Two fermions and an impurity in a one-dimensional trap

Two identical fermions A of mass 1 and an atom B of mass 4 move on a continuous line, each in a harmonic trap with ħ = ω = 1. Pairs repel by gδ(x − x′), with g(AB) = 3. E is the lowest level of even parity of the internal motion, without the centre of mass's ½.

Bounds are rounded outwards (lower ones down, upper ones up). Gaps come from the printed numbers.

In mass-scaled coordinates this is a plane oscillator, where a pair of reduced mass μ makes a δ line of strength γ = g√μ: 3√(4/5) = 2.6833 for AB. Each ordering fills a wedge of angle φ, with cos²φ = (1/2) × (4/5)/1² = 2/5 (50.768°) for AAB and cos²φ = (4/5) × (4/5)/4² = 1/25 (78.463°) for ABA. Free levels are 3, 5, 5, 7, 7, 7, 9, 9, …, and hard cores on all three pairs give 1 + 180°/50.768° in AAB, so 3 ≤ E ≤ 4.546.

In the free state with (1, 1) quanta along and across AA, √π V = 2 × 2.6833 × 18/25 ≈ 3.864, so first order estimates 3 + 3.864/√π = 5.180, beyond even the hard-core value.

Weinstein weakens each line by letting it act on only n Hermite modes. With G their free resolvent, each negative eigenvalue of 1/γ + G(ε) is a level lifted above ε. Take ε = 3.36 and the mode exp(−x²/2), which leaves 2.86 for the motion across. On one line G = Γ(−1.18)/2Γ(−0.68) = −0.6542. Between lines √π G = Σⱼ C(2j, j) 4⁻ʲ cos²ʲφ/(2j + 1 − ε):
AB and the other AB: −1/2.36 − (1/50)/0.36 + (3/5000)/1.64 + 2.00×10⁻⁵/3.64 + 7.00×10⁻⁷/5.64 + …, so the whole series gives G = −0.2702.
On the normalized difference of the AB modes, 1/γ + G = 0.3727 − 0.6542 + 0.2702 ≈ −0.011. Of one free level under 3.36, none can stay, so E ≥ 3.36. At 3.41, 0.086 lifts zero of one, too few.

Rayleigh–Ritz with polynomials in each wedge's polar coordinates gives upper bounds. Gaps are relative to the shift from 3, about 1.06.
n | trial functions | lower | upper | gap | time
1 | hard cores | 3.36 | 4.55 | 112% | 40 ms
2 | 10 | 4.050 | 4.146 | 9.1% | 40 ms
4 | 36 | 4.05751 | 4.05762 | 0.010% | 60 ms
8 | 78 | 4.0576013 | 4.0576054 | 0.00039% | 60 ms
16 | 170 | 4.05760501 | 4.05760528 | 2.5×10⁻⁵% | 90 ms
So 4.05760501 ≤ E ≤ 4.05760528.

The same methods enclose the other low levels of this symmetry.
level | free | bounds (lower at n = 8) | all cores hard
second | 5 | [5.215942, 5.215944] | 1 + 360°/78.463° ≈ 5.588 in ABA
third | 5 | [6.000319, 6.000341] | 3 + 180°/50.768° ≈ 6.546 in AAB
fourth | 7 | [7.191567, 7.191571] | 3 + 360°/78.463° ≈ 7.588 in ABA
fifth | 7 | [7.610884, 7.610886] | 1 + 360°/50.768° ≈ 8.091 in AAB
sixth | 7 | [7.955425, 7.955499] | 5 + 180°/50.768° ≈ 8.546 in AAB

Scaling all couplings:
g(AB) | lower at n = 16 | upper
0.3 | 3.2010004 | 3.2010005
1.5 | 3.7373409 | 3.7373412
6 | 4.2959241 | 4.2959245
30 | 4.4993600 | 4.4993604